A wire with two sharp bends

A hard-walled strip of width 1 has mitred corners. Its centre line comes from infinity, turns 60° left at A, runs 1, turns 60° left at B, and goes on for ever. Bound the eigenvalues λₙ of −∇² below the continuum's edge π².

Bounds are rounded outwards (lower ones down, upper ones up). Gaps and binding energies come from the printed numbers.

Let the two leads start 1/4 beyond the first and last inner corners. Cut each lead off. A hard wall at the cut raises the levels. A Robin wall with the coefficient κ = √(t − ε), where t is that lead's threshold, can only lower any level that lies below the energy ε. With ε at the edge, finite elements (Lehmann–Goerisch from below, Ritz from above) bracket the count:

lead kept, in widths | Robin levels ≥ | hard levels ≤ | count | time
0 | 8.972, 11.86 | 11.76 | 0 to 1 | 0.2 s
1/2 | 9.247, 10.79 | 10.17 | 0 to 1 | 0.3 s
3/2 | 9.417, 10.22 | 9.609, 11.31 | 1 | 0.3 s

Putting ε at the level gives the lower bound below, and trial tails that decay at the rate κ give the upper one. Binding is the edge minus the upper bound.

n | κ | lower | upper | binding/edge | gap/binding
1 | 0.6149 | 9.49104 | 9.49130 | 3.83% | 0.069%

So exactly one level lies below the edge. By the same method, a lone bend has its lowest level in [9.7195, 9.7199] at 60°. So by the upper bounds λ₁ binds 2.53 times as strongly as the sharpest bend alone. The table gives the trial probabilities (uncertified).

n | AB | both ends
1 | 34.3% | 65.7%